Degenerate orbitals and ferromagnetism on a graph of seven sites and 16 bonds

N electrons have the one-particle Hamiltonian T for each spin, and a repulsion U > 0 on every site. Find the lowest eigenvalue E₀ and all ground states for
  (a) T = (c₁†c₂ + c₁†c₃ + c₁†c₄ + c₁†c₅ + c₁†c₆ + c₂†c₃ + 2c₂†c₄ + c₂†c₅ + c₂†c₆ + 2c₃†c₄ + c₃†c₇ + c₄†c₅ + 2c₄†c₆ + 2c₄†c₇ + 2c₅†c₆ + c₆†c₇ + h.c.) + 2c₄†c₄ + c₆†c₆; N = 2
  (b) T = (c₁†c₂ + c₁†c₃ + c₁†c₄ + 2c₁†c₅ + 2c₁†c₆ + c₂†c₃ + 2c₂†c₄ + c₂†c₅ + 2c₂†c₆ + 2c₃†c₄ + c₃†c₇ + c₄†c₅ + 3c₄†c₆ + 2c₄†c₇ + 3c₅†c₆ + c₆†c₇ + h.c.) + 3c₁†c₁ + 2c₄†c₄ + 4c₆†c₆; N = 2
  (c) T = (2c₁†c₂ + 4c₁†c₃ + 4c₁†c₄ + 2c₁†c₅ + 2c₁†c₆ + 2c₂†c₃ + 4c₂†c₄ + 4c₂†c₅ + 2c₂†c₆ + 6c₃†c₄ + c₃†c₇ + 2c₄†c₅ + 2c₄†c₆ + 3c₄†c₇ + 3c₅†c₆ + c₆†c₇ + h.c.) + 3c₁†c₁ + 5c₄†c₄ − 2c₆†c₆ − 3c₇†c₇; N = 2
  (d) T = (−c₁†c₂ + 2c₁†c₃ − c₁†c₄ + 2c₁†c₅ + 2c₁†c₆ − 2c₂†c₃ + 5c₂†c₄ + 4c₂†c₅ − 2c₂†c₆ − c₃†c₄ + c₃†c₇ + 4c₄†c₅ − c₄†c₆ + 2c₄†c₇ − c₅†c₆ + c₆†c₇ + h.c.) + 2c₄†c₄ − 2c₆†c₆ − 3c₇†c₇; N = 2

(a) With b = c₁ + c₂ + c₃ + c₄, c₁ + c₅ + c₆, c₂ + c₄ + c₅ + c₆, c₃ + c₄ + c₇, c₄ + c₆ + c₇, Σ b†b has T's hoppings and the diagonal (2, 2, 2, 4, 2, 3, 2). So T = Σ b†b − 2Σ c†c, and as the squares and the repulsion are nonnegative, E₀ ≥ −2N = −4. Equality requires that no site is doubly occupied, and that all electrons are in orbitals that every b annihilates. These are spanned by
  φ₁ = (−1, 1, 2, −2, −1, 2, 0)
  φ₂ = (0, 1, 0, −1, 0, 0, 1)
Filling each with spin up reaches the bound. Sites 6 and 7 belong to one orbital each, so in a ground state each orbital has just one electron. Where two orbitals overlap, avoiding double occupancy then makes their spins symmetric (Mielke and Tasaki). Some of the overlaps link φ₁ and φ₂ at site 2, so the ground states are one multiplet of spin 1, at E₀ = −4.

(b) With b = c₁ + c₂ + c₃ + c₄, 2c₁ + c₅ + c₆, c₂ + c₄ + c₅ + 2c₆, c₃ + c₄ + c₇, c₄ + c₆ + c₇, Σ b†b has T's hoppings and the diagonal (5, 2, 2, 4, 2, 6, 2). So T = Σ b†b − 2Σ c†c, and E₀ ≥ −2N = −4. The null orbitals are
  φ₁ = (0, 0, 1, −1, −1, 1, 0)
  φ₂ = (0, 1, 0, −1, 0, 0, 1)
Sites 6 and 7 belong to one orbital each. Overlaps link φ₁ and φ₂ at site 4, so the ground states are one multiplet of spin 1, at E₀ = −4.

(c) With b = 2c₁ + c₂ + 2c₃ + 2c₄, 2c₁ + c₅ + c₆, 2c₂ + c₄ + 2c₅ + c₆, c₃ + 2c₄ + c₇, c₄ + c₆ + c₇, Σ b†b has T's hoppings and the diagonal (8, 5, 5, 10, 5, 3, 2). So T = Σ b†b − 5Σ c†c, and E₀ ≥ −5N = −10. The null orbitals are
  φ₁ = (−3, −2, 8, −4, 2, 4, 0)
  φ₂ = (−1, 2, 8, −8, 2, 0, 8)
Sites 6 and 7 belong to one orbital each. Some of the overlaps link φ₁ and φ₂ at site 1, so the ground states are one multiplet of spin 1, at E₀ = −10.

(d) With b = c₁ − c₂ + 2c₃ − c₄, 2c₁ + c₅ + c₆, 2c₂ + 2c₄ + 2c₅ − c₆, c₃ + c₄ + c₇, c₄ + c₆ + c₇, Σ b†b has T's hoppings and the diagonal (5, 5, 5, 7, 5, 3, 2). So T = Σ b†b − 5Σ c†c, and E₀ ≥ −5N = −10. The null orbitals are
  φ₁ = (1, 7, 2, −2, −4, 2, 0)
  φ₂ = (0, 1, 0, −1, 0, 0, 1)
Sites 6 and 7 belong to one orbital each. Some of the overlaps link φ₁ and φ₂ at site 2, so the ground states are one multiplet of spin 1, at E₀ = −10.